The mixture A₅B₃C in a one-dimensional trap, with contact forces

Five bosons A of mass 4, three bosons B of mass 6 and one particle C of mass 3 move in ℝ, each with p²/2m + ½mx² (ħ = ω = 1). A pair at distance r has V = −0.5δ(r) for AA, V = 0.25δ(r) for AB, V = −0.5δ(r) for AC, V = −0.5δ(r) for BB and V = −0.25δ(r) for BC. E is the ground-state energy.

Bounds, including those on the pairs' levels, are rounded outwards (lower ones down, upper ones up). The gap and percentages come from the printed numbers.

The total mass is 20 + 18 + 3 = 41. Post's identity makes H − 1/2 a sum of pair terms ½wp² + ½kr² + V, with k = mm′/41 and w = (m + m′)²/(41mm′). For gδ(r) the lowest level is η√(wk), where 2Γ(¾ − η/2)/Γ(¼ − η/2) = −γ and γ = g/(w³k)^¼.
pair | number | k | w | √(wk) | γ | η | level ≥
AA | 10 | 16/41 | 4/41 | 0.19512 | −3.62392 | −6.54755 | −1.2776
AB | 15 | 24/41 | 25/246 | 0.2439 | 1.5879 | 1.0198 | 0.2487
AC | 5 | 12/41 | 49/492 | 0.17073 | −3.8344 | −7.33444 | −1.2523
BB | 3 | 36/41 | 4/41 | 0.29268 | −2.95892 | −4.34964 | −1.2731
BC | 3 | 18/41 | 9/82 | 0.2195 | −1.6106 | −1.2144 | −0.2666
So E ≥ 0.5 − 10 × 1.2776 + 15 × 0.2487 − 5 × 1.2523 − 3 × 1.2731 − 3 × 0.2666 = −19.4261.

The internal kinetic energy of A₅ and B₃ can be reshared, since any normalized mix of pᵢ − P/N, pⱼ − P′/N′ and two species' relative momentum is conjugate to r, with P and P′ their total momenta. A share s from N bosons of total mass M gives like pairs w = 4s/M, and n unlike pairs √w = Σ√(s(N − 1)²/Mn) + √((M + M′)²/41MM′n). A gives 0.789 (was 20/41) to AA, 0.018 (was 18/41) to AB and 0.193 (was 3/41) to AC; B gives 0.079 (was 20/41) to AB, 0.837 (was 18/41) to BB and 0.084 (was 3/41) to BC (90 ms to optimize).
pair | w, rounded down | √(wk) | γ | η | level ≥
AA | 0.789 × 1/5 ≥ 0.15780 | 0.24815 | −2.52671 | −3.15440 | −0.7828
AB | [√(0.018 × 4/75) + √(0.079 × 2/135) + √(361/55350)]² ≥ 0.021302 | 0.1117 | 5.126 | 1.3005 | 0.1452
AC | [√(0.193 × 4/25) + √(529/12300)]² ≥ 0.14677 | 0.20726 | −2.86677 | −4.07947 | −0.8456
BB | 0.837 × 2/9 ≥ 0.18600 | 0.4041 | −1.8237 | −1.5954 | −0.6448
BC | [√(0.084 × 2/27) + √(49/738)]² ≥ 0.11326 | 0.22299 | −1.573115 | −1.15158 | −0.2568
Now E ≥ 0.5 − 10 × 0.7828 + 15 × 0.1452 − 5 × 0.8456 − 3 × 0.6448 − 3 × 0.2568 = −12.0828.

From above take exp(−½Σar²), with a = 3.8 for AA, 0.1 for AB, 3 for AC, 4.8 for BB and 0.31 for BC. A pair has ⟨r²⟩ = (1/2)R and ⟨δ⟩ = 1/√(πR), where R is its resistance in a network of conductances a. Modes within A have stiffness 5 × 3.8 + 3 × 0.1 + 1 × 3 = 22.3 and within B have stiffness 5 × 0.1 + 3 × 4.8 + 1 × 0.31 = 15.21. Energies are rounded up.
pair | R | (1/4)a(1/m + 1/m′) | (1/4)kR | ⟨V⟩ | all such pairs
AA | 2/22.3 ≈ 0.08969 | 0.4750 | 0.0088 | −0.9419 | −4.5810
AB | (4/5)/22.3 + (2/3)/15.21 + 1/2.376 ≈ 0.5006 | 0.0105 | 0.0733 | 0.1994 | 4.2480
AC | (4/5)/22.3 + 1/15.57 ≈ 0.1001 | 0.4375 | 0.0074 | −0.8916 | −2.2335
BB | 2/15.21 ≈ 0.1315 | 0.4000 | 0.0289 | −0.7779 | −1.0470
BC | (2/3)/15.21 + 1/2.294 ≈ 0.4798 | 0.0388 | 0.0527 | −0.2036 | −0.3363
With the centre of mass, E ≤ −3.4498.

So −12.0828 ≤ E ≤ −3.4498. The gap 8.6330 is 44% of the trial state's Σ|⟨V⟩| = 19.8, and resharing closed 46% of Post's. Gaussians of the unrounded widths overshoot the reshared levels by totals of 2.8957 for AA, 2.0721 for AB, 1.6401 for AC, 0.7483 for BB and 0.4947 for BC, leaving 0.7821 for the trial state's extra kinetic energy and rounding. Attraction wins, as E is below the free 4.5. Without the trap this state has internal energy −5.419 or less, so some of the atoms bind by themselves.

Changing only AB gives:
V for AB | A's share to AB | Post | reshared | upper
−0.25δ(r) | 0.196 | −27.461 | −24.398 | −15.048
0.125δ(r) | 0.011 | −20.106 | −12.318 | −5.139
0.5δ(r) | 0.024 | −18.759 | −11.916 | −0.862